Raising a lower bound a few operators at a time: 6 electrons in 6 orbitals of carbodiimide

Carbodiimide (CH₂N₂, SMILES N=C=N, with its heavy atoms numbered from the left). Bond lengths in Å: N1–C, C–N3 1.20. We keep 6 electrons in 6 delocalized RHF/def2-SVP orbitals, named by their main parts, and freeze the other 16. Filled in the mean field: 1 = σ(C–N3), 2 = π(N1–C) − π(C–N3), 3 = π(N1–C) + π(C–N3). Empty: 4 = π*(N1–C–N3), 5 = π*′(N1–C–N3), 6 = σ*(C–N3).

Let a_p and b_p remove an up and a down electron from orbital p, and E_pq = a_p†a_q + b_p†b_q. Then H = Σ h_pq E_pq + ½ Σ (pq|rs) (E_pq E_rs − δ_qr E_ps) is defined by these rounded integrals, with h_pq = h_qp and (pq|rs) = (qp|rs) = (rs|pq). Any others are set to zero. That can drop small repulsion integrals. With that and the rounding, this H is only a model of the active space. Energies are in millihartree.
h11 = −3776, h22 = −2540, h33 = −2495, h44 = −2298, h55 = −2309, h66 = −2156, h12 = −4, h13 = 16, h14 = 24, h15 = 32, h16 = 58, h23 = 219, h24 = 136, h25 = 129, h26 = −11, h34 = 161, h35 = 111, h36 = −14, h45 = 44, h46 = −8, h56 = −9
(11|11) = 843, (11|22) = 477, (11|33) = 460, (11|44) = 512, (11|55) = 526, (11|66) = 767, (22|22) = 426, (22|33) = 418, (22|44) = 434, (22|55) = 447, (22|66) = 474, (33|33) = 423, (33|44) = 441, (33|55) = 434, (33|66) = 459, (44|44) = 519, (44|55) = 481, (44|66) = 522, (55|55) = 522, (55|66) = 537, (66|66) = 762
(12|12) = 47, (13|13) = 42, (14|14) = 27, (15|15) = 28, (16|16) = 159, (23|23) = 131, (24|24) = 55, (25|25) = 75, (26|26) = 23, (34|34) = 69, (35|35) = 61, (36|36) = 21, (45|45) = 24, (46|46) = 43, (56|56) = 46
(11|13) = −9, (11|14) = −12, (11|15) = −12, (11|16) = −44, (11|23) = −128, (11|24) = −67, (11|25) = −35, (11|34) = −52, (11|35) = −60, (11|45) = −21, (11|46) = 10, (11|56) = 14, (44|16) = 40, (44|23) = 9, (44|25) = −36, (44|34) = −45, (44|35) = 8, (55|16) = 32, (55|23) = −11, (55|24) = −9, (55|25) = −45, (55|34) = −34, (66|14) = −13, (66|15) = −13, (66|16) = −49, (66|23) = −115, (66|24) = −68, (66|25) = −29, (66|34) = −48, (66|35) = −64, (66|45) = −22, (66|56) = 10
(12|13) = −36, (12|15) = −10, (12|36) = 9, (12|46) = 14, (12|56) = −38, (13|14) = −9, (13|26) = 9, (13|46) = −31, (13|56) = 22, (14|16) = 9, (14|23) = 8, (14|36) = −19, (14|46) = 19, (15|16) = 9, (15|26) = −22, (15|36) = 10, (15|56) = 16, (16|23) = 59, (16|24) = 33, (16|25) = −71, (16|34) = −56, (16|35) = 50, (16|45) = 13, (16|56) = −10, (23|24) = 68, (23|25) = −11, (23|34) = 11, (23|35) = 72, (23|45) = 35, (23|46) = −8, (23|56) = −14, (24|34) = 14, (24|35) = 51, (24|45) = 10, (24|56) = −8, (25|34) = 56, (25|35) = −14, (26|36) = −13, (26|46) = −8, (26|56) = −8, (35|45) = 11, (35|56) = −9, (36|46) = −10

E₀ is the lowest energy of this finite-basis H for 6 electrons with total spin 0. ⟨H⟩ is linear in the moments γ_pq = ⟨E_pq⟩ and Γ(pq|rs) = ⟨E_pq E_rs⟩ − δ_qr γ_ps, the spin-free one- and two-electron reduced density matrices (RDMs). As H is real, we can take the state to be real, with γ_pq = γ_qp and Γ(pq|rs) = Γ(rs|pq) = Γ(qp|sr). Minimizing ⟨H⟩ over all values of the moments that meet a chosen set of necessary conditions is a semidefinite program, and gives a lower bound (the variational 2-RDM method, or bootstrap).

Our operators are the excitations E_pq, the triplet excitations M_pq = √6 b_p†a_q, the singlet pairs S_pq = b_q a_p + b_p a_q, the triplet pairs T_pq = √6 a_q a_p, the hole pairs S† and T†, and c_p = √2 a_p and c†. The square roots only clear fractions. Averaging a state over all directions of its spin leaves γ and Γ unchanged, so we always do so, for trial states too. Then γ and Γ determine the averages of our operators' products. Normal ordering gives
⟨E_pq†E_rs⟩ = δ_pr γ_qs + Γ(qp|rs)
⟨M_pq†M_rs⟩ = 3δ_pr γ_qs − Γ(qp|rs) − 2Γ(qs|rp)
⟨S_pq†S_rs⟩ = Γ(pr|qs) + Γ(ps|qr)
⟨T_pq†T_rs⟩ = Γ(pr|qs) − Γ(ps|qr)
For holes, add 2δ_pq w_rs + 2δ_rs w_pq − δ_ps w_rq − δ_rq w_ps to each Γ(pq|rs), where w = δ − γ.

The N-representability conditions that we impose are:
- Sum rules, two for the number of electrons and one for the total spin: Σ γ_pp = 6, Σ_r Γ(pq|rr) = 5γ_pq and Σ_r Γ(pr|rq) = −γ_pq.
- Box bounds: 0 ≤ γ_pp ≤ 2, 0 ≤ Γ(pp|qq) ≤ 4, and any other γ is within ±1 and Γ within ±2.
- ⟨A†A⟩ ≥ 0 for each single operator A above.
- The square O†O has ⟨O†O⟩ ≥ 0 for every real combination O of the operators in a chosen basis, so that their moment matrix ⟨A†B⟩ is positive semidefinite. It has a block for each type of operator, and the constant 1 counts as type E. Complete blocks give the P (S, T), Q (S†, T†) and G (E, M) conditions.

This H is small enough to diagonalize, so we do that first. To make a trial state, we take the main kets of the exact lowest state, and optimize and round their amplitudes. This trial state, which we don't normalize, gives an upper bound. In its kets, pq creates the singlet pair a_p†b_q† + a_q†b_p†, and pp creates a_p†b_p†.
ψ = 500|11 22 33⟩ − 33|11 33 55⟩ − 32|11 22 44⟩ − 26|11 22 55⟩ + 25|11 23 45⟩ − 24|11 33 44⟩ − 23|22 33 66⟩ − 11|11 22 34⟩ + 10|11 24 33⟩ − 10|11 25 33⟩ − 9|15 22 33⟩ + 8|16 25 33⟩ + 7|11 23 44⟩ + 7|11 44 55⟩ − 7|12 33 56⟩ − 7|16 22 35⟩ − 7|16 24 33⟩ − 6|13 22 46⟩ + 6|16 22 34⟩ + 5|11 22 36⟩ − 5|11 23 55⟩ + 5|11 26 33⟩ − 5|14 22 33⟩ − 5|16 22 33⟩ − 5|22 33 44⟩ − 5|22 33 55⟩ − 4|11 22 66⟩ − 4|11 23 66⟩ − 4|11 33 66⟩ + 3|13 22 56⟩ + 2|11 25 44⟩ + 2|11 34 55⟩ + 2|22 44 66⟩ − 2|23 45 66⟩ + 2|33 55 66⟩ − |16 25 44⟩ − |16 34 55⟩
Its energy is U ≈ −11002.016, and its correlation energy, counted from its first ket, is 52. The orbitals hold 1.99, 1.97, 1.97, 0.03, 0.03 and 0.01 electrons. By the gap we mean U minus the lower bound, and by a gain or loss a rise or fall of the lower bound. We also solve with complete blocks beforehand, and use that bound and E₀ to judge our progress and decide when to stop.

We start from 93 operators, and add 9 by a quick search that, after each solve, takes the candidate with the highest estimated gain per operator. That gives this basis:
Complete blocks: c, c†
Block E: all but E31, E32, E41, E42, E54, E63 and E64
Block M: all but M13, M14, M23, M24, M31, M32, M35, M36, M41, M42, M45, M46, M53, M54, M63 and M64
Block S: all but S13, S14, S23, S24, S35, S36, S45 and S46
Block S†: all but S13†, S14†, S23†, S24†, S35†, S36†, S45† and S46†
Block T: T12, T15, T16, T25, T26, T34, T56
Block T†: T12†, T15†, T16†, T25†, T26†, T34†, T56†
The bound is then −11082.0.

At each step we look for single operators or small groups that would rule out the current minimizer, and shortlist them, mainly by cheap estimates that use ψ. We try each candidate by solving again, and keep the one that raises the bound most per operator. Those that we show or work through are picked afterwards: the winner, and a sample that favours large gains and violations. Choices are made before rounding, and ties or very near ties are broken arbitrarily. Gains, losses and computed bounds follow from the rounded gaps, so a very small gain or loss shows as zero. Moments, matrix entries, weights and other diagnostics are each rounded from unrounded values, so they can disagree in the last digits, or show as zero when small. Numbers are computed in floating point unless they are called proved. Proved bounds are rounded outwards, and the windows between them come from the printed numbers, as do percentages. By the minimizer we mean the optimal moments, taken near their analytic centre if they aren't unique.

The dual solution is a certificate: it writes ⟨H⟩ as the bound plus nonnegative terms, such as weighted squares. A term's slack is its value in ψ, so the slacks add up to the gap and show where the bound, or ψ, falls short. In a tight certificate, an operator's square can therefore have a large weight only if the operator nearly annihilates ψ. A certificate's split into squares isn't unique, so squares that we quote in different places can come from different splits. If a square averages to −v at the minimizer, forcing it up to zero should raise the bound by about kv²/2, where k is its stiffness. A new operator often gains more than that, since it allows other squares too. One extra solve gives the stiffness of every square: 1/k = gᵀ(∇²Φ)⁻¹g, where g is the gradient of that average with respect to the independent moments, and Φ = −μ Σ log det is the interior-point solver's barrier, summed over the blocks and scalar inequalities, at the central path's point with μ = gap/200.

Step 1. The gap is 80.0. We try 24 candidates, and show 10.
Terms with most slack, taking at most one from each block: the square of E23 + 0.58 E44 + 0.57 E24 − 2.04 + … with weight 209 has 34.
(a) The minimizer has Γ(16|23) = −0.44 (0.00 in ψ; coefficient 118 in ⟨H⟩, counting every term with this moment) and Γ(11|22) = 3.70 (3.92 in ψ). For A = T12† and B = T36†,
⟨A†A⟩ = 6 − 3γ11 − 3γ22 + Γ(11|22) − Γ(12|21) = 0.00
⟨A†B⟩ = Γ(13|26) − Γ(16|23) = 0.40, ⟨B†B⟩ = 6 − 3γ33 − 3γ66 + Γ(33|66) − Γ(36|63) = 0.14
So O = A − 0.8B has ⟨O†O⟩ = −0.55, against 0.051 in ψ.
Adding T36† would give the enlarged matrix the lowest eigenvalue −0.34, whose eigenvector's square has stiffness 81, which suggests a gain of 4.7. It gains 7.3.
(b) The minimizer has Γ(16|23) = −0.44 (0.00 in ψ; coefficient 118 in ⟨H⟩), γ22 = 1.86, γ66 = 0.02, Γ(16|61) = 0.00 and Γ(23|32) = −1.82. For O = E16 + E32,
⟨O†O⟩ = [γ66 + Γ(16|61)] + [γ22 + Γ(23|32)] + 2Γ(16|23) = 0.02 + 0.04 − 0.88 = −0.82, against 0.051 in ψ.
Adding E32 would give eigenvalue −0.45 and stiffness 270, so we expect 27. It gains 31.2.
(c) The minimizer has Γ(25|45) = −0.31 (0.00 in ψ; coefficient 0 in ⟨H⟩), γ44 = 0.10, γ55 = 0.10, Γ(22|55) = 0.01, Γ(25|52) = 0.00, Γ(44|55) = 0.03 and Γ(45|54) = −0.01. For O = M25 − M54,
⟨O†O⟩ = [3γ55 − 2Γ(22|55) − Γ(25|52)] + [3γ44 − 2Γ(44|55) − Γ(45|54)] + 6Γ(25|45) = 0.28 + 0.25 − 1.86 = −1.33, against 0.08 in ψ.
Adding M54 would give eigenvalue −0.79 and stiffness 3.7, so we expect 1.2. It gains 1.5. The new minimizer satisfies this square mainly by moving Γ(25|45) from −0.31 to −0.03.
Gains from other candidates: M23 → 2.0; M31 → 16.9; M35 → 1.4; M45 → 1.4; S36 → 5.7; S24† → 1.6; S36† → 13.2.
We keep E32, which moves an electron from π(N1–C) − π(C–N3) to π(N1–C) + π(C–N3). Since E32 puts an electron into the nearly full π(N1–C) + π(C–N3), it nearly annihilates ψ, and its square averages to only 0.038 there. The new certificate has E32 in the square of E32 + 0.76 E44 + 0.4 E16 − 2.56 + …, with weight 110, and its cross terms with E32 supply 88 of the coefficient 118 of Γ(16|23) in ⟨H⟩.

Step 2. The gap is 48.8. We try 29 candidates, and show 12.
Slack in each block or other part of the certificate, leaving out any that rounds to zero: E 35.8, M 5.7, S 3.9, S† 2.8, T 0.5, T† 0.1.
Terms with most slack: the square of E24 + 0.52 E16 + 0.52 E35 − 1.66 + … with weight 175 has 15; the square of M16 − 0.91 M44 − 0.74 M22 − 0.46 M55 + … with weight 57 has 3.3.
(a) The minimizer has Γ(25|34) = −0.28 (−0.10 in ψ; coefficient 112 in ⟨H⟩) and Γ(22|33) = 3.81 (3.90 in ψ). For A = S23† and B = S45†,
⟨A†A⟩ = 2 − γ22 − γ33 + Γ(22|33) + Γ(23|32) = 0.04
⟨A†B⟩ = Γ(24|35) + Γ(25|34) = −0.50, ⟨B†B⟩ = 2 − γ44 − γ55 + Γ(44|55) + Γ(45|54) = 1.91
So O = A + 0.3B has ⟨O†O⟩ = −0.088, against 0.080 in ψ.
Adding S23† and S45† would give eigenvalue −0.15 and stiffness 170, so we expect 1.9. They gain 7.7, and separately they gain 0.9 and 0.1.
(b) The minimizer has Γ(16|45) = −0.11 (0.00 in ψ; coefficient 26 in ⟨H⟩), γ44 = 0.07, γ66 = 0.02, Γ(16|61) = 0.00 and Γ(45|54) = −0.04. For O = E16 + E54,
⟨O†O⟩ = [γ66 + Γ(16|61)] + [γ44 + Γ(45|54)] + 2Γ(16|45) = 0.020 + 0.030 − 0.220 = −0.170, against 0.059 in ψ.
Adding E54 would give eigenvalue −0.13 and stiffness 94, so we expect 0.8. It gains 2.6.
(c) The minimizer has Γ(16|24) = −0.26 (−0.05 in ψ; coefficient 66 in ⟨H⟩) and Γ(24|24) = −0.29 (−0.09 in ψ; coefficient 55 in ⟨H⟩). For A = E16, B = E24, C = E42 and D = E61,
⟨A†A⟩ = γ66 + Γ(16|61) = 0.021
⟨A†B⟩ = Γ(16|42) = 0.013, ⟨B†B⟩ = γ44 + Γ(24|42) = 0.074
⟨A†C⟩ = Γ(16|24) = −0.26, ⟨B†C⟩ = Γ(24|24) = −0.29, ⟨C†C⟩ = γ22 + Γ(24|42) = 1.94
⟨A†D⟩ = Γ(16|16) = −0.11, ⟨B†D⟩ = Γ(16|24) = −0.26, ⟨C†D⟩ = Γ(16|42) = 0.01, ⟨D†D⟩ = γ11 + Γ(16|61) = 1.98
So O = A + 0.8B + 0.3C + 0.2D has ⟨O†O⟩ = −0.078, against 0.16 in ψ.
Adding E42 would give eigenvalue −0.11 and stiffness 1600, so we expect 10. It gains 17.5.
Gains from other candidates: M41 → 1.8; M42 → 0.9; M53 → 1.5; M64 → 1.6; S13 → 0.8; S23 → 1.9; S24 → 1.4; S46 → 1.2; T14†, T36† and T46† → 1.3.
We keep E42, which moves an electron from π(N1–C) − π(C–N3) to π*(N1–C–N3).

Step 3. The gap is 31.3. We try 26 candidates, and show 10.
Slack by part: single operators 0.1, E 23.2, M 3.8, S 2.0, S† 1.2, T 0.6, T† 0.4.
Terms with most slack: the square of E16 + 0.97 E35 + 0.89 E24 − 2.65 + … with weight 76 has 6; the square of M16 − 0.36 M25 + 0.09 M11 − 0.08 M44 + … with weight 120 has 2.0.
The off-diagonal moments that lower the minimizer's energy most, relative to ψ, are Γ(25|34) = −0.25 (−0.10 in ψ; coefficient 112 in ⟨H⟩), Γ(11|24) = 0.14 (0.07 in ψ; coefficient −134 in ⟨H⟩) and Γ(24|35) = −0.15 (−0.10 in ψ; coefficient 102 in ⟨H⟩).
The minimizer has Γ(14|16) = −0.12 (0.00 in ψ; coefficient 18 in ⟨H⟩) and Γ(14|14) = −0.11 (−0.02 in ψ; coefficient 27 in ⟨H⟩). For A = S11†, B = S46†, C = S44† and D = S66†,
⟨A†A⟩ = 4 − 4γ11 + 2Γ(11|11) = 0.031
⟨A†B⟩ = 2Γ(14|16) = −0.232, ⟨B†B⟩ = 2 − γ44 − γ66 + Γ(44|66) + Γ(46|64) = 1.94
⟨A†C⟩ = 2Γ(14|14) = −0.22, ⟨B†C⟩ = −2γ46 + 2Γ(44|46) = 0.00, ⟨C†C⟩ = 4 − 4γ44 + 2Γ(44|44) = 3.86
⟨A†D⟩ = 2Γ(16|16) = −0.22, ⟨B†D⟩ = −2γ46 + 2Γ(46|66) = 0.00, ⟨C†D⟩ = 2Γ(46|46) = 0.03, ⟨D†D⟩ = 4 − 4γ66 + 2Γ(66|66) = 3.94
So O = A + 0.1B + 0.06C + 0.06D has ⟨O†O⟩ = −0.021, against 0.031 in ψ.
Adding S46† would give eigenvalue −0.027 and stiffness 730, so we expect 0.3. It gains 0.6.
Other candidates:
add | lowest eigenvector of the enlarged matrix | eigenvalue −v | eigenvector's square in ψ | k | kv²/2 | gain
E54 | 0.7 E54 + 0.7 E16 + 0.3 E25 + 0.09 E23 + … | −0.16 | 0.016 | 120 | 1.5 | 2.8
E63 | 0.6 E26 − 0.6 E15 + 0.4 E14 − 0.1 E63 + … | −0.026 | 0.028 | 5000 | 1.7 | 2.9
E64 | 0.6 E64 − 0.6 E26 − 0.3 E13 − 0.3 E15 + … | −0.068 | 0.010 | 190 | 0.4 | 4.9
M35 | 0.7 M35 − 0.5 M34 + 0.3 M16 + 0.2 M22 + … | −0.10 | 0.047 | 98 | 0.5 | 1.3
M41 | 0.9 M16 + 0.3 M15 + 0.3 M11 − 0.07 M41 + … | −0.029 | 0.035 | 1100 | 0.5 | 1.1
M54 | 0.7 M54 − 0.6 M25 − 0.3 M16 + 0.1 M15 + … | −0.19 | 0.032 | 7.7 | 0.1 | 0.5
M64 | 0.7 M64 − 0.6 M15 + 0.4 M26 − 0.08 M16 + … | −0.30 | 0.041 | 26 | 1.2 | 1.7
S23†, S45† | 0.9 S23† − 0.3 S33† + 0.2 S45† + 0.2 S22† + … | −0.14 | 0.036 | 220 | 2.2 | 4.1
T14 | 0.8 T56 − 0.6 T14 − 0.04 T16 − 0.04 T26 + … | −0.14 | 0.033 | 67 | 0.7 | 1.0
We keep E64, which moves an electron from π*(N1–C–N3) to σ*(C–N3). Since E64 takes an electron from the nearly empty π*(N1–C–N3), it nearly annihilates ψ, and its square averages to only 0.028 there. The new certificate has E64 in the square of E13 − 0.56 E64 − 0.19 E14 + 0.3 + …, with weight 180, and its cross terms with E64 supply all of the coefficient 38 of Γ(14|46) in ⟨H⟩.

Step 4. The gap is 26.35. We try 29 candidates, and show 12.
(a) The minimizer has Γ(22|33) = 3.83 (3.90 in ψ) and Γ(25|34) = −0.25 (−0.10 in ψ; coefficient 112 in ⟨H⟩). For A = S23† and B = S45†,
⟨A†A⟩ = 2 − γ22 − γ33 + Γ(22|33) + Γ(23|32) = 0
⟨A†B⟩ = Γ(24|35) + Γ(25|34) = −0.41, ⟨B†B⟩ = 2 − γ44 − γ55 + Γ(44|55) + Γ(45|54) = 1.91
So O = A + 0.2B has ⟨O†O⟩ = −0.088, against 0.021 in ψ.
Adding S23† and S45† would give eigenvalue −0.12 and stiffness 350, so we expect 2.5. They gain 4.51, and separately they gain 1.13 and 0.12.
(b) The minimizer has Γ(26|36) = 0.137 (0.02 in ψ; coefficient −26 in ⟨H⟩), Γ(15|36) = −0.11 (0.02 in ψ; coefficient 20 in ⟨H⟩), Γ(15|51) = −0.045 (−0.028 in ψ; coefficient 28 in ⟨H⟩), γ33 = 1.95, γ55 = 0.048, γ66 = 0.016, Γ(15|62) = 0.000, Γ(26|62) = −0.014 and Γ(36|63) = 0.00. For O = E26 − 0.7 E15 − 0.1 E63,
⟨O†O⟩ = [γ66 + Γ(26|62)] + 0.49[γ55 + Γ(15|51)] + 0.01[γ33 + Γ(36|63)] − 1.4Γ(15|62) − 0.2Γ(26|36) + 0.14Γ(15|36) = 0.002 + 0.001 + 0.020 + 0.000 − 0.027 − 0.015 = −0.019, against 0.021 in ψ.
Adding E63 would give eigenvalue −0.020 and stiffness 7200, so we expect 1.4. It gains 2.66.
(c) The minimizer has Γ(16|45) = −0.18 (0.00 in ψ; coefficient 26 in ⟨H⟩), γ44 = 0.05, Γ(11|66) = 0.008, Γ(15|46) = 0.001, Γ(16|61) = 0.01, Γ(44|55) = 0.01 and Γ(45|54) = −0.01. For O = M16 − 0.7 M54,
⟨O†O⟩ = [3γ66 − 2Γ(11|66) − Γ(16|61)] + 0.49[3γ44 − 2Γ(44|55) − Γ(45|54)] + 1.4[2Γ(15|46) + Γ(16|45)] = 0.022 + 0.069 − 0.249 = −0.158, against 0.044 in ψ.
Adding M54 would give eigenvalue −0.16 and stiffness 23, so we expect 0.29. It gains 1.62.
Gains from other candidates: E54 → 2.66; M35 → 0.60; M64 → 1.79; S14 → 1.80; S23 → 1.71; S24 → 0.16; S46† → 0.52; T14 → 1.43; T13†, T36† and T46† → 0.13.
We keep E63, which moves an electron from π(N1–C) + π(C–N3) to σ*(C–N3).

Step 5. The gap is 23.69. We try 27 candidates, and show 9.
(a) The minimizer has Γ(16|45) = −0.19 (0.00 in ψ; coefficient 26 in ⟨H⟩), γ44 = 0.04, γ66 = 0.01, Γ(16|61) = 0.01 and Γ(45|54) = −0.01. For O = E16 + E54,
⟨O†O⟩ = [γ66 + Γ(16|61)] + [γ44 + Γ(45|54)] + 2Γ(16|45) = 0.02 + 0.03 − 0.38 = −0.33, against 0.059 in ψ.
Adding E54 would give eigenvalue −0.18 and stiffness 140, so we expect 2.3. It gains 2.95.
(b) The minimizer has Γ(13|26) = −0.054 (0.00 in ψ; coefficient 18 in ⟨H⟩), γ22 = 1.956, γ66 = 0.014, Γ(11|66) = 0.007, Γ(16|23) = −0.001, Γ(16|61) = 0.005, Γ(22|33) = 3.834 and Γ(23|32) = −1.93. For O = M16 − 0.6 M32,
⟨O†O⟩ = [3γ66 − 2Γ(11|66) − Γ(16|61)] + 0.36[3γ22 − 2Γ(22|33) − Γ(23|32)] + 1.2[2Γ(13|26) + Γ(16|23)] = 0.023 + 0.047 − 0.131 = −0.061, against 0.034 in ψ.
Adding M32 would give eigenvalue −0.069 and stiffness 52, so we expect 0.12. It gains 0.29.
(c) The minimizer has γ55 = 0.05, Γ(11|55) = 0.09, Γ(15|46) = 0.00, Γ(15|51) = −0.05, Γ(44|66) = 0.01 and Γ(46|64) = −0.01. For O = M15 − 0.9 M64,
⟨O†O⟩ = [3γ55 − 2Γ(11|55) − Γ(15|51)] + 0.81[3γ44 − 2Γ(44|66) − Γ(46|64)] + 1.8[Γ(15|46) + 2Γ(16|45)] = 0.02 + 0.09 − 0.68 = −0.57, against 0.082 in ψ.
Adding M64 would give eigenvalue −0.32 and stiffness 32, so we expect 1.6. It gains 2.01.
Gains from other candidates: E31 → 0.95; M14 → 0.37; M54 → 1.90; S14 → 1.92; T13† and T36† → 0.11; T13†, T36† and T46† → 0.16.
We keep E54, which moves an electron from π*(N1–C–N3) to π*′(N1–C–N3).

Step 6. The gap is 20.74. We try 31 candidates, and show 13.
(a) The minimizer has Γ(22|33) = 3.85 (3.90 in ψ) and Γ(25|34) = −0.22 (−0.10 in ψ; coefficient 112 in ⟨H⟩). For A = S23† and B = S45†,
⟨A†A⟩ = 2 − γ22 − γ33 + Γ(22|33) + Γ(23|32) = 0
⟨A†B⟩ = Γ(24|35) + Γ(25|34) = −0.40, ⟨B†B⟩ = 2 − γ44 − γ55 + Γ(44|55) + Γ(45|54) = 1.92
So O = A + 0.2B has ⟨O†O⟩ = −0.083, against 0.021 in ψ.
Adding S23† and S45† would give eigenvalue −0.12 and stiffness 340, so we expect 2.4. They gain 4.51, and separately they gain 1.21 and 0.04.
(b) The minimizer has Γ(22|33) = 3.85 (3.90 in ψ) and Γ(24|34) = −0.10 (−0.03 in ψ; coefficient 28 in ⟨H⟩). For A = S23†, B = S22† and C = S44†,
⟨A†A⟩ = 2 − γ22 − γ33 + Γ(22|33) + Γ(23|32) = 0
⟨A†B⟩ = −2γ23 + 2Γ(22|23) = −0.016, ⟨B†B⟩ = 4 − 4γ22 + 2Γ(22|22) = 0.04
⟨A†C⟩ = 2Γ(24|34) = −0.21, ⟨B†C⟩ = 2Γ(24|24) = −0.33, ⟨C†C⟩ = 4 − 4γ44 + 2Γ(44|44) = 3.86
So O = A + 0.7B + 0.1C has ⟨O†O⟩ = −0.052, against 0.036 in ψ.
Adding S23† would give eigenvalue −0.058 and stiffness 370, so we expect 0.62. It gains 1.21.
(c) The minimizer has Γ(22|44) = 0.063 (0.034 in ψ) and Γ(24|34) = −0.10 (−0.03 in ψ; coefficient 28 in ⟨H⟩). For A = M24, B = M25 and C = M43,
⟨A†A⟩ = 3γ44 − 2Γ(22|44) − Γ(24|42) = 0.00
⟨A†B⟩ = 3γ45 − 2Γ(22|45) − Γ(24|52) = −0.036, ⟨B†B⟩ = 3γ55 − 2Γ(22|55) − Γ(25|52) = 0.07
⟨A†C⟩ = −3Γ(24|34) = 0.31, ⟨B†C⟩ = −2Γ(24|35) − Γ(25|34) = 0.58, ⟨C†C⟩ = 3γ33 − 2Γ(33|44) − Γ(34|43) = 5.81
So O = A + 0.8B − 0.1C has ⟨O†O⟩ = −0.11, against 0.055 in ψ.
Adding M24 would give eigenvalue −0.091 and stiffness 90, so we expect 0.37. It gains 0.45.
Gains from other candidates: E31 → 0.89; E41 → 1.51; M24, M35 and M42 → 3.31; M32 → 0.31; M36 → 0.50; M45 → 0.14; M63 → 0.28; S23 → 0.97; S23 and S45 → 3.20; S35 → 0.15.
We keep S23† and S45†. To see why S23† and S45† go together, note that S23†|11 23 45⟩ = −2 S45†|11 22 33⟩. These kets have amplitudes 25 and 500 in ψ, so they cancel in S23† + 0.1 S45†. Its square averages to 0.0015 in ψ, against 0.021 for S23† alone. The new certificate has S45† in the square of S23† + 0.14 S34† + 0.14 S45† + 0.1 S22† + …, with weight 100, and its cross terms with S45† supply 28 of the coefficient 112 of Γ(25|34) in ⟨H⟩.

Step 7. The gap is 16.23. We try 29 candidates, and show 11.
Terms with most slack: the square of E16 + 0.82 E44 + 0.75 E22 − 2.77 + … with weight 148 has 3.5; the square of S23† + 0.74 S11† + 0.57 S22† + 0.2 S33† + … with weight 45 has 0.8.
(a) The minimizer has Γ(13|26) = −0.05 (0.00 in ψ; coefficient 18 in ⟨H⟩). For A = S12† and B = S36†,
⟨A†A⟩ = 2 − γ11 − γ22 + Γ(11|22) + Γ(12|21) = 0.007
⟨A†B⟩ = Γ(13|26) + Γ(16|23) = −0.049, ⟨B†B⟩ = 2 − γ33 − γ66 + Γ(33|66) + Γ(36|63) = 0.03
So O = A + 0.8B has ⟨O†O⟩ = −0.052, against 0.019 in ψ.
Adding S36† would give eigenvalue −0.045 and stiffness 140, so we expect 0.14. It gains 0.26.
(b) The minimizer has Γ(23|66) = −0.010 (0.003 in ψ; coefficient −230 in ⟨H⟩) and Γ(15|36) = −0.06 (0.02 in ψ; coefficient 20 in ⟨H⟩). For A = M36, B = M26 and C = M51,
⟨A†A⟩ = 3γ66 − 2Γ(33|66) − Γ(36|63) = 0.018
⟨A†B⟩ = −2Γ(23|66) − Γ(26|63) = 0.020, ⟨B†B⟩ = 3γ66 − 2Γ(22|66) − Γ(26|62) = 0.022
⟨A†C⟩ = −Γ(15|36) − 2Γ(16|35) = 0.25, ⟨B†C⟩ = −Γ(15|26) − 2Γ(16|25) = −0.21, ⟨C†C⟩ = 3γ11 − 2Γ(11|55) − Γ(15|51) = 5.85
So O = A − 0.9B − 0.1C has ⟨O†O⟩ = −0.029, against 0.028 in ψ.
Adding M36 would give eigenvalue −0.030 and stiffness 410, so we expect 0.18. It gains 0.25.
(c) The minimizer has γ44 = 0.039 (0.028 in ψ) and γ55 = 0.038 (0.030 in ψ). For A = T24† and B = T35†,
⟨A†A⟩ = 6 − 3γ22 − 3γ44 + Γ(22|44) − Γ(24|42) = 0.017
⟨A†B⟩ = Γ(23|45) − Γ(25|43) = −0.047, ⟨B†B⟩ = 6 − 3γ33 − 3γ55 + Γ(33|55) − Γ(35|53) = 0.017
So O = A + B has ⟨O†O⟩ = −0.060, against 0.0095 in ψ.
Adding T24† and T35† would give eigenvalue −0.033 and stiffness 1500, so we expect 0.82. They gain 1.72, and separately they gain 0.10 and 0.13.
Gains from other candidates: E31 → 0.67; E41 → 1.48; M32 → 0.48; M35 → 0.51; S13 and S46 → 0.82; S24 → 0.15; S13† → 0.80; T23 and T35 → 0.24.
We keep E41, which moves an electron from σ(C–N3) to π*(N1–C–N3).

Step 8. The gap is 14.75. We try 32 candidates, and show 8.
Slack by part: E 11.8, M 1.1, S 0.3, S† 1.1, T 0.4, T† 0.1.
(a) The minimizer has Γ(13|26) = −0.059 (0.00 in ψ; coefficient 18 in ⟨H⟩), γ11 = 1.98, γ66 = 0.015, Γ(13|31) = −1.95 and Γ(26|62) = −0.010. For O = E26 + 0.8 E31,
⟨O†O⟩ = [γ66 + Γ(26|62)] + 0.64[γ11 + Γ(13|31)] + 1.6Γ(13|26) = 0.005 + 0.019 − 0.094 = −0.070, against 0.021 in ψ.
Adding E31 would give eigenvalue −0.048 and stiffness 190, so we expect 0.22. It gains 0.76.
(b) The minimizer has Γ(33|55) = 0.017 (0.037 in ψ), Γ(24|42) = 0.001 (−0.015 in ψ; coefficient 55 in ⟨H⟩), Γ(35|53) = −0.001 (−0.017 in ψ; coefficient 61 in ⟨H⟩), Γ(22|44) = 0.018, Γ(23|45) = −0.024 and Γ(25|43) = 0.022. For O = T24 + T35,
⟨O†O⟩ = [Γ(22|44) − Γ(24|42)] + [Γ(33|55) − Γ(35|53)] + 2[Γ(23|45) − Γ(25|43)] = 0.017 + 0.018 − 0.092 = −0.057, against 0.010 in ψ.
Adding T24 and T35 would give eigenvalue −0.031 and stiffness 2600, so we expect 1.2. They gain 1.65, and separately they gain 0.09 and 0.09.
(c) The minimizer has γ22 = 1.962, Γ(11|66) = 0.008, Γ(16|23) = 0.000, Γ(16|61) = 0.01, Γ(22|33) = 3.904 and Γ(23|32) = −1.94. For O = M16 − M32,
⟨O†O⟩ = [3γ66 − 2Γ(11|66) − Γ(16|61)] + [3γ22 − 2Γ(22|33) − Γ(23|32)] + 2[2Γ(13|26) + Γ(16|23)] = 0.02 + 0.02 − 0.24 = −0.20, against 0.067 in ψ.
Adding M32 would give eigenvalue −0.12 and stiffness 39, so we expect 0.28. It gains 0.61.
Gains from other candidates: S13 and S46 → 0.53; S13† → 0.69; S36† → 0.33; T24 → 0.09; T24† and T35† → 1.78.
We keep T24† and T35†. The new certificate has T24† in the square of T24† + 0.9 T35† + 0.17 T16† + 0.13 T34† + …, with weight 44, and its cross terms with T24† supply 12 of the coefficient 18 of Γ(23|44) in ⟨H⟩.

Step 9. The gap is 12.97. We try 29 candidates, and show 12.
(a) The minimizer has Γ(13|26) = −0.067 (0.00 in ψ; coefficient 18 in ⟨H⟩), γ11 = 1.98, γ66 = 0.01, Γ(13|31) = −1.95 and Γ(26|62) = −0.01. For O = E26 + 0.8 E31,
⟨O†O⟩ = [γ66 + Γ(26|62)] + 0.64[γ11 + Γ(13|31)] + 1.6Γ(13|26) = 0.000 + 0.019 − 0.107 = −0.088, against 0.021 in ψ.
Adding E31 would give eigenvalue −0.055 and stiffness 190, so we expect 0.29. It gains 0.88.
(b) The minimizer has γ22 = 1.963, γ66 = 0.015, Γ(11|66) = 0.01, Γ(16|23) = 0.00, Γ(16|61) = 0.01, Γ(22|33) = 3.90 and Γ(23|32) = −1.94. For O = M16 − M32,
⟨O†O⟩ = [3γ66 − 2Γ(11|66) − Γ(16|61)] + [3γ22 − 2Γ(22|33) − Γ(23|32)] + 2[2Γ(13|26) + Γ(16|23)] = 0.02 + 0.03 − 0.27 = −0.22, against 0.067 in ψ.
Adding M32 would give eigenvalue −0.12 and stiffness 40, so we expect 0.29. It gains 0.44.
(c) The minimizer has Γ(15|36) = −0.06 (0.02 in ψ; coefficient 20 in ⟨H⟩). For A = M16, B = M61, C = M53 and D = M52,
⟨A†A⟩ = 3γ66 − 2Γ(11|66) − Γ(16|61) = 0.0222
⟨A†B⟩ = −3Γ(16|16) = 0.301, ⟨B†B⟩ = 3γ11 − 2Γ(11|66) − Γ(16|61) = 5.93
⟨A†C⟩ = −2Γ(15|36) − Γ(16|35) = 0.220, ⟨B†C⟩ = −2Γ(13|56) − Γ(16|53) = −0.01, ⟨C†C⟩ = 3γ33 − 2Γ(33|55) − Γ(35|53) = 5.84
⟨A†D⟩ = −2Γ(15|26) − Γ(16|25) = −0.127, ⟨B†D⟩ = −2Γ(12|56) − Γ(16|52) = −0.01, ⟨C†D⟩ = 3γ23 − 2Γ(23|55) − Γ(25|53) = 0.02, ⟨D†D⟩ = 3γ22 − 2Γ(22|55) − Γ(25|52) = 5.86
So O = A − 0.05B − 0.04C + 0.02D has ⟨O†O⟩ = −0.0041, against 0.0082 in ψ.
Adding M53 would give eigenvalue −0.0092 and stiffness 7100, so we expect 0.30. It gains 0.69.
Gains from other candidates: S13 → 0.17; S36 → 0.08; S13† → 0.69; S24† → 0.62; S35† → 0.54; S36† → 0.36; S46† → 0.06; T13† → 0.12; T45† → 0.16.
We keep E31, which moves an electron from σ(C–N3) to π(N1–C) + π(C–N3).

Step 10. The gap is 12.09. We try 32 candidates, and show 10.
Terms with most slack: the square of E16 + 0.8 E44 + 0.76 E55 − 2.78 + … with weight 183 has 2.5; the square of S34† + S22† − 0.83 S25† + 0.64 S23† + … with weight 12 has 0.6.
Off the diagonal, the energy is lowered most by Γ(11|24) = 0.14 (0.07 in ψ; coefficient −134 in ⟨H⟩), γ35 = −0.035 (−0.002 in ψ; coefficient 222 in ⟨H⟩), Γ(25|34) = −0.16 (−0.10 in ψ; coefficient 112 in ⟨H⟩) and Γ(35|35) = −0.18 (−0.10 in ψ; coefficient 61 in ⟨H⟩).
add | eigenvector | −v | in ψ | k | kv²/2 | gain
M14 | 0.7 M14 − 0.7 M15 + 0.2 M44 − 0.2 M12 + … | −0.034 | 0.010 | 240 | 0.14 | 0.10
M23, M32, M35 | 0.6 M23 + 0.6 M32 − 0.3 M16 − 0.3 M35 + … | −0.063 | 0.011 | 570 | 1.1 | 2.22
M32 | 0.6 M32 + 0.4 M22 + 0.3 M26 + 0.3 M15 + … | −0.0089 | 0.020 | 620 | 0.02 | 0.05
M53 | 0.9 M16 − 0.3 M25 − 0.2 M34 − 0.05 M53 + … | −0.012 | 0.011 | 5700 | 0.41 | 0.88
M64 | 0.7 M15 + 0.5 M26 + 0.3 M64 + 0.2 M12 + … | −0.0062 | 0.012 | 930 | 0.02 | 0.03
S13 | S56 − 0.1 S55 + 0.09 S13 + 0.08 S34 + … | −0.014 | 0.0084 | 3300 | 0.32 | 0.23
S35 | 0.6 S66 + 0.4 S25 + 0.4 S35 − 0.4 S56 + … | −0.0052 | 0.0071 | 1600 | 0.02 | 0.04
S46 | 0.7 S46 − 0.7 S56 − 0.1 S26 + 0.1 S15 + … | −0.015 | 0.0054 | 640 | 0.07 | 0.05
S13† | 0.8 S13† − 0.5 S12† + 0.2 S26† − 0.1 S25† + … | −0.034 | 0.0091 | 1600 | 0.92 | 0.91
T45† | 0.7 T25† + 0.7 T34† − 0.2 T16† + 0.04 T45† + … | −0.0086 | 0.0054 | 3500 | 0.13 | 0.42
We keep S13†, which puts a singlet pair into σ(C–N3) and π(N1–C) + π(C–N3).

Step 11. The gap is 11.18. We try 32 candidates, and show 6.
add | eigenvector | −v | in ψ | k | kv²/2 | gain
M23, M24, M32 | 0.6 M23 + 0.6 M32 − 0.3 M24 − 0.2 M55 + … | −0.051 | 0.010 | 520 | 0.68 | 1.62
M23, M32 | 0.6 M32 + 0.6 M23 + 0.3 M22 − 0.2 M55 + … | −0.043 | 0.011 | 560 | 0.52 | 0.97
M23, M32, M35 | 0.6 M32 + 0.6 M23 − 0.3 M35 − 0.3 M55 + … | −0.054 | 0.011 | 590 | 0.86 | 1.85
M53 | 0.8 M16 − 0.4 M25 − 0.3 M34 − 0.04 M53 + … | −0.0081 | 0.010 | 6900 | 0.23 | 0.56
S24† | 0.6 S23† + 0.5 S24† + 0.3 S11† − 0.3 S25† + … | −0.012 | 0.010 | 2400 | 0.17 | 0.57
T45† | 0.7 T34† + 0.7 T25† − 0.2 T16† + 0.04 T45† + … | −0.0088 | 0.0056 | 3300 | 0.13 | 0.39
We keep M23, M32 and M35. The new certificate has M23 in the square of M32 + 0.92 M23 + 0.6 M33 − 0.49 M35 + …, with weight 22, and its cross terms with M23 supply 60 of the coefficient 144 of Γ(23|53) in ⟨H⟩.

Step 12. The gap is 9.33. We try 30 candidates, and show 10.
add | eigenvector | −v | in ψ | k | kv²/2 | gain
M24 | 0.5 M23 + 0.5 M32 − 0.5 M24 − 0.2 M35 + … | −0.018 | 0.016 | 860 | 0.14 | 0.36
M45 | 0.6 M45 + 0.6 M44 − 0.2 M33 − 0.2 M11 + … | −0.035 | 0.027 | 320 | 0.20 | 0.47
M45, M54 | 0.6 M45 + 0.5 M54 + 0.5 M44 + 0.2 M23 + … | −0.076 | 0.0067 | 140 | 0.40 | 0.94
M53 | 0.7 M16 + 0.6 M35 − 0.2 M34 − 0.07 M53 + … | −0.016 | 0.014 | 1900 | 0.24 | 0.58
M54 | 0.6 M54 + 0.5 M44 + 0.3 M55 − 0.3 M11 + … | −0.029 | 0.024 | 380 | 0.16 | 0.48
S13 | S56 − 0.1 S26 − 0.1 S66 + 0.06 S13 + … | −0.0054 | 0.0028 | 5600 | 0.08 | 0.04
S46 | 0.6 S46 − 0.5 S66 + 0.3 S26 − 0.3 S44 + … | −0.0063 | 0.0051 | 1100 | 0.02 | 0.03
S46† | 0.8 S13† − 0.5 S12† − 0.3 S11† − 0.07 S46† + … | −0.0090 | 0.0044 | 7800 | 0.32 | 0.42
T23, T24, T35 | 0.6 T34 + 0.5 T24 + 0.5 T25 + 0.4 T35 + … | −0.014 | 0.0041 | 2800 | 0.27 | 0.48
T24, T35 | 0.6 T24 + 0.5 T35 + 0.5 T34 + 0.4 T25 + … | −0.0087 | 0.0034 | 3000 | 0.11 | 0.17
We keep M53, which moves an electron from π(N1–C) + π(C–N3) to π*′(N1–C–N3) and flips its spin.

In tables, O combines the new operators, and perhaps some already in the basis, so that its square has a negative average at the minimizer.

Steps 13 to 18, showing only what we keep:
step | gap | add | O | ⟨O†O⟩ | in ψ | gain
13 | 8.75 | M24 | M24 − M32 + 0.9 M35 − 0.7 M23 − 0.1 M53 | −0.053 | 0.059 | 0.58
14 | 8.17 | M42 | M24 + M35 − 0.1 M42 − 0.1 M53 | −0.045 | 0.0026 | 0.50
15 | 7.67 | M54 | M44 + M54 − M66 − 0.8 M11 + 0.7 M55 | −0.037 | 0.080 | 0.46
16 | 7.21 | M45 | M45 + 0.9 M54 + 0.8 M44 | −0.050 | 0.027 | 0.45
17 | 6.76 | S46† | S13† − 0.7 S12† − 0.06 S46† + 0.06 S56† | −0.0049 | 0.00060 | 0.17
18 | 6.59 | S23 | S66 + 0.05 S11 − 0.05 S23 | −0.0028 | 0.0030 | 0.13

With 22 operators added, the bound is −11008.48 and the gap is 6.46. We stop here, because little is left to gain in this way.

To judge what completing one block would gain, we can add up kv²/2 over the negative eigenvectors that it would have at the last minimizer:
block | lowest eigenvalue | Σ kv²/2 | gain
M | −0.011 | 0.09 | 0.31
S | −0.011 | 0.12 | 0.31
S† | −0.0068 | 0.08 | 0.22
T | −0.0022 | 0.03 | 0.23
T† | −0.0024 | 0.04 | 0.19
Completing every block, which gives all of P, Q and G, would leave a gap of 5.52. Adding the T1 and T2 conditions as well, ⟨O†O + OO†⟩ ≥ 0 for every cubic O, would leave 0.829.

To see which of the first 17 choices still matter, we take each out of the final basis in turn:
operators | gain when added | loss if removed now
E32 | 31.2 | 4.09
E42 | 17.5 | 8.27
E64 | 4.9 | 1.03
E63 | 2.66 | 0.42
E54 | 2.95 | 0.49
S23†, S45† | 4.51 | 0.48
E41 | 1.48 | 0.81
T24†, T35† | 1.78 | 0.32
E31 | 0.88 | 0.62
S13† | 0.91 | 0.33
M23, M32, M35 | 1.85 | 3.04
M53 | 0.58 | 0.99
M24 | 0.58 | 1.01
M42 | 0.50 | 0.63
M54 | 0.46 | 0.46
M45 | 0.45 | 0.39
S46† | 0.17 | 0.16

The sum-of-squares certificate for the conditions that we chose, rounded to rational numbers and verified in exact arithmetic, proves E₀ ≥ −11008.48. These are some of its main squares:
weight | operator | slack
673 | E16 + 0.19 E44 + 0.18 E55 − 0.71 + … | 0.6
151 | E44 + 0.97 E33 + 0.93 E22 − 3.8 + … | 0.9
92 | E25 + 0.87 E34 − 0.34 E35 − 0.31 + … | 0.2
92 | M16 − 0.4 M25 − 0.35 M34 + 0.22 M33 + … | 0.2
45 | M44 + 0.8 M55 + 0.67 M33 + 0.63 M22 + … | 0.3
20 | M24 + 0.9 M35 + 0.69 M34 + 0.51 M25 + … | 0.1

With the trial state, we have proved −11008.48 ≤ E₀ ≤ −11002.01, a window of 6.47, or 12% of ψ's correlation energy. Our earlier diagonalization gave E₀ ≈ −11002.77, so the lower bound is off by 5.71 and the upper by 0.76.